A wire network of six cells at flux 1/4 per square

· 1 · ·
· 2 2 3
4 2 · 5
6 · · ·

Equal digits mark the unit squares of one cell, and thin wires follow the cells' outlines. With f = 1/4 flux quanta per square, bound the lowest eigenvalue λ of (−i d/ds − a)², where a is the vector potential along a wire and junctions are Kirchhoff. In a superconductor, λ sets the Little–Parks shift of Tc.

Bounds are rounded outwards (lower ones down, upper ones up). Percentages come from the printed bounds.

From the picture's lower left corner, the junctions are at A(1, 3), B(2, 3), C(3, 3), D(1, 2), E(3, 2), F(4, 2), G(0, 1), H(1, 1). A ring of length P whose flux is δ from an integer costs at least (2πδ/P)². Share out each wire's kinetic energy among rings:

cells enclosed | wires | P | flux | level | share | share×level ≥
1 | AB AB′ | 4 | 1/4 | π²/64 | 1/4 | 0.0385
3 | CE CF EF | 4 | 1/4 | π²/64 | 1/4 | 0.0385
5 | EF EF′ | 4 | 1/4 | π²/64 | 1/4 | 0.0385
6 | GH GH′ | 4 | 1/4 | π²/64 | 1/4 | 0.0385
4, 6 | DG DH GH′ | 6 | 1/2 | π²/36 | 1/4 | 0.0685
1, 2, 3, 4 | AB′ AD BC CF DG EF EH GH | 14 | 3/2 | π²/196 | 1/4 | 0.0125
1, 2, 3, 5 | AB′ AD BC CF DH EF′ EH | 14 | 3/2 | π²/196 | 1/4 | 0.0125
1, 2, 4, 6 | AB′ AD BC CE DG EH GH′ | 14 | 3/2 | π²/196 | 1/4 | 0.0125
2, 3, 4, 6 | AB AD BC CF DG EF EH GH′ | 14 | 3/2 | π²/196 | 1/4 | 0.0125

No wire's shares may exceed 1 in all, and each wire collects share×level from every ring through it. The phase θ is for later.

wire | cells beside it | ℓ | θ = 2πf∫x dy | share used | cost per probability
AB | 1, 2 | 1 | 0 | 1/2 | 0.0385 + 0.0125 = 0.0510
AB′ | 1 | 3 | −π/2 | 1 | 0.0385 + 0.0125 + 0.0125 + 0.0125 = 0.0760
AD | 2 | 1 | −π/2 | 1 | 0.0125 + 0.0125 + 0.0125 + 0.0125 = 0.0500
BC | 2 | 1 | 0 | 1 | 0.0125 + 0.0125 + 0.0125 + 0.0125 = 0.0500
CE | 2, 3 | 1 | −3π/2 | 1/2 | 0.0385 + 0.0125 = 0.0510
CF | 3 | 2 | −2π | 1 | 0.0385 + 0.0125 + 0.0125 + 0.0125 = 0.0760
DG | 4 | 2 | 0 | 1 | 0.0685 + 0.0125 + 0.0125 + 0.0125 = 0.1060
DH | 2, 4 | 1 | −π/2 | 1/2 | 0.0685 + 0.0125 = 0.0810
EF | 3, 5 | 1 | 0 | 1 | 0.0385 + 0.0385 + 0.0125 + 0.0125 = 0.1020
EF′ | 5 | 3 | π/2 | 1/2 | 0.0385 + 0.0125 = 0.0510
EH | 2 | 3 | −π | 1 | 0.0125 + 0.0125 + 0.0125 + 0.0125 = 0.0500
GH | 4, 6 | 1 | 0 | 1/2 | 0.0385 + 0.0125 = 0.0510
GH′ | 6 | 3 | π/2 | 1 | 0.0385 + 0.0685 + 0.0125 + 0.0125 = 0.1320

The cheapest wire bounds the whole, so λ ≥ 0.0500, set by AD, BC and EH. From above, London's trial state has constant modulus. If its phase winds (0, 1, 0, 0, 0, 0) times around the cells, its loop currents 2πj obey Kirchhoff's equations, with lengths as resistances and winding − flux as the source:

4j₁ − j₂ = −1/4
−j₁ + 8j₂ − j₃ − j₄ = 1 − 3/4
−j₂ + 4j₃ − j₅ = −1/4
−j₂ + 4j₄ − j₆ = −1/4
−j₃ + 4j₅ = −1/4
−j₄ + 4j₆ = −1/4

Thus j ≈ (−0.06178, 0.00289, −0.08256, −0.08256, −0.08314, −0.08314), and Σj×(right side) ≈ 0.09902. Times 4π², over the total length 23, this gives λ ≤ 0.1700. The windings (0, 1, 0, 0, 0, 1) give the next-lowest value, 0.3434.

Solving on each wire gives an exact count. The levels below k² number Σ⌊kℓ/π⌋ plus the negative pivots of the Hermitian matrix with diagonal Σ cot kℓ and off-diagonals −Σexp(iθ)/sin kℓ.

Here every kℓ is below π, so only the pivots count.

k | pivots, A to H | count
0.3997 | 5.12, 3.61, 3.88, 3.62, 3.69, 1.40, 3.14, 0.0013 | 0
0.3998 | 5.12, 3.61, 3.88, 3.62, 3.69, 1.40, 3.14, −0.0031 | 1

The count gives 0.159760 ≤ λ ≤ 0.159841. The rings reach 31% of that upper bound, and London's exceeds it by 6.4%.

The three methods at this and other fields:

flux f | rings' bound, best shares | λ | London's bound | windings
1/16 | 0.0161 | 0.0247 to 0.0248 | 0.0249 | (0, 0, 0, 0, 0, 0)
1/8 | 0.0514 | 0.0953 to 0.0954 | 0.0995 | (0, 0, 0, 0, 0, 0)
3/16 | 0.0629 | 0.110 to 0.111 | 0.113 | (0, 1, 0, 0, 0, 0)
1/4 | 0.0503 | 0.159760 to 0.159841 | 0.170 | (0, 1, 0, 0, 0, 0)
3/8 | 0.0986 | 0.313 to 0.314 | 0.421 | (0, 1, 0, 1, 0, 0)
1/2 | 0.131 | 0.369 to 0.370 | 0.458 | (0, 2, 0, 0, 1, 1)